Squares of spin sums for a Heisenberg magnet on a triangular prism

Site i has spin sᵢ and spin vector Sᵢ (ħ = 1). Enclose the lowest eigenvalue E₀ of
  (a) H = S₁·S₂ + S₁·S₃ + S₁·S₄ + S₂·S₃ + S₂·S₅ + S₃·S₆ + S₄·S₅ + S₄·S₆ + S₅·S₆, with all spins 7/2
  (b) H = 2S₁·S₂ + 2S₁·S₃ + 2S₁·S₄ + 2S₂·S₃ + S₂·S₅ + S₃·S₆ + 2S₄·S₅ + 2S₄·S₆ + S₅·S₆, with all spins 3/2
  (c) H = S₁·S₂ + S₁·S₃ + S₁·S₄ + S₂·S₃ + S₂·S₅ + S₃·S₆ + S₄·S₅ + S₄·S₆ + S₅·S₆, with all spins 3/2

Bounds are rounded outwards (lower ones down, upper ones up). Percentages come from the rounded numbers as printed, and those for product states are rounded up.

(a) Each Sᵢ² is a number, so any diagonal may be added to the matrix of couplings. The diagonal (2, 2, 2, 2, 2, 2) makes it positive semidefinite:
  2H + 2S₁² + 2S₂² + 2S₃² + 2S₄² + 2S₅² + 2S₆² = (1/2)(2S₁ + S₂ + S₃ + S₄)² + (1/2)(S₂ + S₄ + 2S₅ + S₆)² + (1/4)(2S₂ + S₃ − 2S₄ − S₆)² + (5/4)(S₃ + S₆)².
So E₀ ≥ −[2·(63/4) + 2·(63/4) + 2·(63/4) + 2·(63/4) + 2·(63/4) + 2·(63/4)]/2 = −189/2 = −94.5. Not every square can vanish:
  (2S₁ + S₂ + S₃ + S₄)² ≥ 27/4. With A = S₁ and B = S₂ + S₃ + S₄ it equals 2(A + B)² + 2A² − B², which is least when A + B, A and B have the spins 3, 7/2 and 13/2.
  (S₂ + S₄ + 2S₅ + S₆)² ≥ 27/4. With A = S₂ + S₄ + S₆ and B = S₅ it equals 2(A + B)² − A² + 2B², which is least when the spins are 3, 13/2 and 7/2.
This adds [(1/2)·(27/4) + (1/2)·(27/4)]/2, and E₀ ≥ −729/8 = −91.125.

For an upper bound, take coherent spins in a plane, with sites 1 to 6 at 0°, 120°, 240°, 180°, 300°, 60°. Each bond gives its coupling times sᵢsⱼ times a cosine. Leaving out any zeros, ⟨H⟩ = (49/4)·(−1/2) + (49/4)·(−1/2) + (49/4)·(−1) + (49/4)·(−1/2) + (49/4)·(−1) + (49/4)·(−1) + (49/4)·(−1/2) + (49/4)·(−1/2) + (49/4)·(−1/2) = −147/2 = −73.5. For classical vectors of lengths sᵢ the same identity gives H ≥ −147/2, so this is a classical ground state.

Hence −91.125 ≤ E₀ ≤ −73.5, a gap of 24% of the trial energy's depth below the spectrum's mean (at 0).

(b) The diagonal (4, 3, 3, 6, 2, 2) makes the couplings positive semidefinite:
  2H + 4S₁² + 3S₂² + 3S₃² + 6S₄² + 2S₅² + 2S₆² = (2S₁ + S₂ + S₃ + S₄)² + (1/2)(2S₂ + S₃ − S₄ + S₅)² + (1/2)(S₃ + 2S₄ + S₅ + 2S₆)² + (1/4)(2S₃ − 3S₄ − 2S₅)² + (1/4)S₄².
So E₀ ≥ −[4·(15/4) + 3·(15/4) + 3·(15/4) + 6·(15/4) + 2·(15/4) + 2·(15/4)]/2 = −75/2 = −37.5. Also
  (2S₁ + S₂ + S₃ + S₄)² ≥ 11/4. With A = S₁ and B = S₂ + S₃ + S₄ it equals 2(A + B)² + 2A² − B², which is least when the spins are 1, 3/2 and 5/2.
  S₄² ≥ 15/4, as its spin is at least 3/2.
This adds [11/4 + (1/4)·(15/4)]/2, and E₀ ≥ −1141/32 ≥ −35.6563.

For an upper bound, take coherent spins in a plane, with sites 1 to 6 at 0°, 240°, 120°, 180°, 30°, 330°. Then ⟨H⟩ = (9/2)·(−1/2) + (9/2)·(−1/2) + (9/2)·(−1) + (9/2)·(−1/2) + (9/4)·(−√3/2) + (9/4)·(−√3/2) + (9/2)·(−√3/2) + (9/2)·(−√3/2) + (9/4)·(1/2) = −81/8 − 27√3/4 ≤ −21.8163. For classical vectors the same identity gives H ≥ −45/2, so no product state is more than 3.2% deeper.

To do better, take the state with
  S₂ + S₃ + S₄ (spin 9/2) and S₁ + S₅ + S₆ (spin 9/2) coupled to spin 0, with scalar product −99/4
In a group of sites at its largest spin p, Sᵢ acts as sᵢ/p times the group's spin, and an inner bond gives sᵢsⱼ. This gives ⟨H⟩ = 2·(−11/4) + 2·(−11/4) + 2·(−11/4) + 2·(9/4) − 11/4 − 11/4 + 2·(−11/4) + 2·(−11/4) + 9/4 = −105/4 = −26.25.

Hence −35.6563 ≤ E₀ ≤ −26.25, a gap of 36% of the trial energy's depth below the spectrum's mean (at 0). Numerically (uncertified) E₀ ≈ −28.9865, so the lower bound has 71% of the slack.

(c) The diagonal (2, 2, 2, 2, 2, 2) makes the couplings positive semidefinite:
  2H + 2S₁² + 2S₂² + 2S₃² + 2S₄² + 2S₅² + 2S₆² = (1/2)(2S₁ + S₂ + S₃ + S₄)² + (1/2)(S₂ + S₄ + 2S₅ + S₆)² + (1/4)(2S₂ + S₃ − 2S₄ − S₆)² + (5/4)(S₃ + S₆)².
So E₀ ≥ −[2·(15/4) + 2·(15/4) + 2·(15/4) + 2·(15/4) + 2·(15/4) + 2·(15/4)]/2 = −45/2 = −22.5. Also
  (2S₁ + S₂ + S₃ + S₄)² ≥ 11/4. With A = S₁ and B = S₂ + S₃ + S₄ it equals 2(A + B)² + 2A² − B², which is least when the spins are 1, 3/2 and 5/2.
  (S₂ + S₄ + 2S₅ + S₆)² ≥ 11/4. With A = S₂ + S₄ + S₆ and B = S₅ it equals 2(A + B)² − A² + 2B², which is least when the spins are 1, 5/2 and 3/2.
This adds [(1/2)·(11/4) + (1/2)·(11/4)]/2, and E₀ ≥ −169/8 = −21.125.

For an upper bound, take coherent spins in a plane, with sites 1 to 6 at 0°, 120°, 240°, 180°, 300°, 60°. Then ⟨H⟩ = (9/4)·(−1/2) + (9/4)·(−1/2) + (9/4)·(−1) + (9/4)·(−1/2) + (9/4)·(−1) + (9/4)·(−1) + (9/4)·(−1/2) + (9/4)·(−1/2) + (9/4)·(−1/2) = −27/2 = −13.5. For classical vectors the same identity gives H ≥ −27/2, so this is a classical ground state.

To do better, take the state with
  S₁ + S₅ (spin 3) and S₂ + S₄ (spin 3) coupled to spin 0, with scalar product −12
  the singlet S₃·S₆ = −15/4
A bond between separate factors of the state gives ⟨Sᵢᶻ⟩⟨Sⱼᶻ⟩. This gives ⟨H⟩ = −3 − 3 − 3 − 15/4 − 3 = −63/4 = −15.75.

Hence −21.125 ≤ E₀ ≤ −15.75, a gap of 34% of the trial energy's depth below the spectrum's mean (at 0). Numerically E₀ ≈ −18.1043, so the lower bound has 56% of the slack.